Counting the levels of a sum of two powers

In the continuum in three dimensions, H = −∇² + V(r) (ħ = 1, mass ½), with V(r) = r + 4√r. For E = 16, 14 and 11, limit the number N(ℓ) of levels below E with angular momentum ℓ, and the total Σ(2ℓ + 1)N(ℓ).

Limits and their constants are rounded outwards to the digits shown (lower ones down, upper ones up), before being turned into whole counts; bounds on q may have an extra margin. The tables' limits and the percentages come from the printed numbers.

In t = ln r, N(ℓ) counts the levels of −d²/dt² − q below −λ², where λ = ℓ + ½ and q = r²(E − V). At E = 16, q = 16r² − 4r^(5/2) − r³, which peaks at r ≈ 4.0 and vanishes at 6.11. As q ≤ 64.01 ≤ 8.5², only ℓ ≤ 7 can count (Hardy). Each nodal interval needs its own share of ∫q₊^p dt, where q₊ = max(q, 0) (Bargmann for p = 1, otherwise Glaser–Martin–Grosse–Thirring):
∫q₊ dt ≈ 74.977, times 1/2, gives N ≤ 37.49/λ
∫q₊² dt ≈ 3244.2, times 3/16, gives N ≤ 608.3/λ³
∫q₊⁴ dt ≈ 9180100, times 945/8192, gives N ≤ 1059000/λ⁷
∫√q₊ dt ≈ 14.381, times 2/π, gives N ≤ 9.16, as V is monotonic (Calogero–Cohn)
Solvable wells in t, with y ∝ r^b, give both limits. Morse's c + A(2y − y²) has ⌈(√A − √(λ² − c))/|b| − ½⌉ levels. A negative count means none. Interval arithmetic proves:
(a) Aimed at ℓ = 5, y = (r/3.8)^(3/2) allows q ≥ −13.08 + 74(2y − y²), so N ≥ ⌈5.234 − 2√(λ² + 13.08)/3⌉.
(b) Aimed at ℓ = 0, y = (r/4)² allows q ≥ −0.01 + 64(2y − y²), so N ≥ ⌈3.500 − √(λ² + 0.01)/2⌉.
(c) Aimed at ℓ = 0, y = (r/4)^(3/2) allows q ≤ 0.01 + 64(2y − y²), so N ≤ ⌈29/6 − 2√(λ² − 0.01)/3⌉.
The table has the three integral limits that depend on λ, which are to be rounded down, and the lettered ones, which are to be rounded up. Then come the range that all the limits prove, Calogero and Cohn's included, and the true N from a validated node count.
ℓ | p=1 | p=2 | p=4 | (a) | (b) | (c) | proved | N
0 | 74.98 | 4870 | 136000000 | 2.79 | 3.24 | 4.51 | 4–5 | 4
1 | 24.994 | 181 | 62000 | 2.62 | 2.74 | 3.84 | 3–4 | 4
2 | 14.996 | 38.94 | 1740 | 2.30 | 2.24 | 3.17 | 3–4 | 3
3 | 10.8 | 14.2 | 165 | 1.87 | 1.74 | 2.51 | 2–3 | 3
4 | 8.34 | 6.68 | 28.4 | 1.38 | 1.24 | 1.84 | 2 | 2
5 | 6.82 | 3.66 | 6.96 | 0.84 | 0.74 | 1.17 | 1–2 | 1
6 | 5.77 | 2.22 | 2.17 | 0.27 | 0.24 | 0.51 | 1 | 1
7 | 4.999 | 1.45 | 0.80 | −0.32 | −0.26 | −0.16 | 0 | 0
The total, 94, is bracketed by 4 + 9 + 15 + 14 + 18 + 11 + 13 = 84 and 5 + 12 + 20 + 21 + 18 + 22 + 13 = 111. For ℓ ≤ 7, Bargmann alone allows 549, and all the integrals 257. Numerically, as λ rises from ½, N drops at λ ≈ 2.01, 3.77, 5.49 and 7.17. These have Σλ ≈ 18.44 and Σλ³ ≈ 595.8, which are 49% and 98% of their Lieb–Thirring limits, 37.49 and 608.3.

At E = 14, q = 14r² − 4r^(5/2) − r³, which peaks at r ≈ 3.3 and vanishes at 5.03. As q ≤ 37.4 ≤ 6.5², only ℓ ≤ 5 can count. The integrals are about 43.895, 1109.8, 1072200 and 11.012, so N ≤ 21.95/λ, 208.1/λ³, 123700/λ⁷ and 7.02.
Pöschl and Teller's c + Ay/(1 + y)² has ⌈(√(A + b²/4) − 2√(λ² − c))/b − ½⌉ levels.
(a) Aimed at ℓ = 4, y = (r/3.3)^(3/2) allows q ≥ −12.63 + 50(2y − y²), so N ≥ ⌈4.214 − 2√(λ² + 12.63)/3⌉.
(b) Aimed at ℓ = 0, y = (r/3.3)² allows q ≥ 37(2y − y²), so N ≥ ⌈2.541 − λ/2⌉.
(c) Aimed at ℓ = 4, y = (r/3.1)⁴ allows q ≤ 12.68 + 104y/(1 + y)², so N ≤ ⌈2.099 − √(λ² − 12.68)/2⌉ for λ² > 12.68.
(d) Aimed at ℓ = 0, y = (r/3.5)^(3/2) allows q ≤ 39(2y − y²), so N ≤ ⌈3.664 − 2λ/3⌉.
ℓ | p=1 | p=2 | p=4 | (a) | (b) | (c) | (d) | proved | N
0 | 43.9 | 1670 | 15900000 | 1.82 | 2.29 | none | 3.34 | 3–4 | 3
1 | 14.7 | 61.7 | 7240 | 1.64 | 1.79 | none | 2.67 | 2–3 | 3
2 | 8.78 | 13.4 | 203 | 1.31 | 1.29 | none | 1.998 | 2 | 2
3 | 6.28 | 4.86 | 19.3 | 0.88 | 0.79 | none | 1.34 | 1–2 | 2
4 | 4.88 | 2.29 | 3.32 | 0.39 | 0.29 | 0.73 | 0.67 | 1 | 1
5 | 3.991 | 1.26 | 0.82 | −0.16 | −0.21 | 0.01 | −0.002 | 0 | 0
The total, 45, is bracketed by 3 + 6 + 10 + 7 + 9 = 35 and 4 + 9 + 10 + 14 + 9 = 46.

At E = 11, q = 11r² − 4r^(5/2) − r³, which peaks at r ≈ 2.3 and vanishes at 3.51. As q ≤ 13.94 ≤ 4.5², only ℓ ≤ 3 can count. The integrals are about 16.415, 154.68, 20749 and 6.7437, so N ≤ 8.208/λ, 29.01/λ³, 2394/λ⁷ and 4.30.
(a) Aimed at ℓ = 2, y = (r/2.2)^(3/2) allows q ≥ −2.6 + 16(2y − y²), so N ≥ ⌈13/6 − 2√(λ² + 2.6)/3⌉.
(b) Aimed at ℓ = 0, y = (r/2.3)² allows q ≥ −0.07 + 14(2y − y²), so N ≥ ⌈1.370 − √(λ² + 0.07)/2⌉.
(c) Aimed at ℓ = 2, y = (r/2.4)^(3/2) allows q ≤ 1.13 + 13(2y − y²), so N ≤ ⌈1.904 − 2√(λ² − 1.13)/3⌉ for λ² > 1.13.
(d) Aimed at ℓ = 0, y = (r/2.5)^(3/2) allows q ≤ 15(2y − y²), so N ≤ ⌈2.082 − 2λ/3⌉.
ℓ | p=1 | p=2 | p=4 | (a) | (b) | (c) | (d) | proved | N
0 | 16.5 | 233 | 307000 | 1.04 | 1.08 | none | 1.75 | 2 | 2
1 | 5.48 | 8.60 | 141 | 0.69 | 0.60 | 1.20 | 1.09 | 1–2 | 1
2 | 3.29 | 1.86 | 3.93 | 0.18 | 0.11 | 0.40 | 0.42 | 1 | 1
3 | 2.35 | 0.68 | 0.38 | −0.41 | −0.39 | −0.31 | −0.25 | 0 | 0
The total, 10, is bracketed by 2 + 3 + 5 = 10 and 2 + 6 + 5 = 13.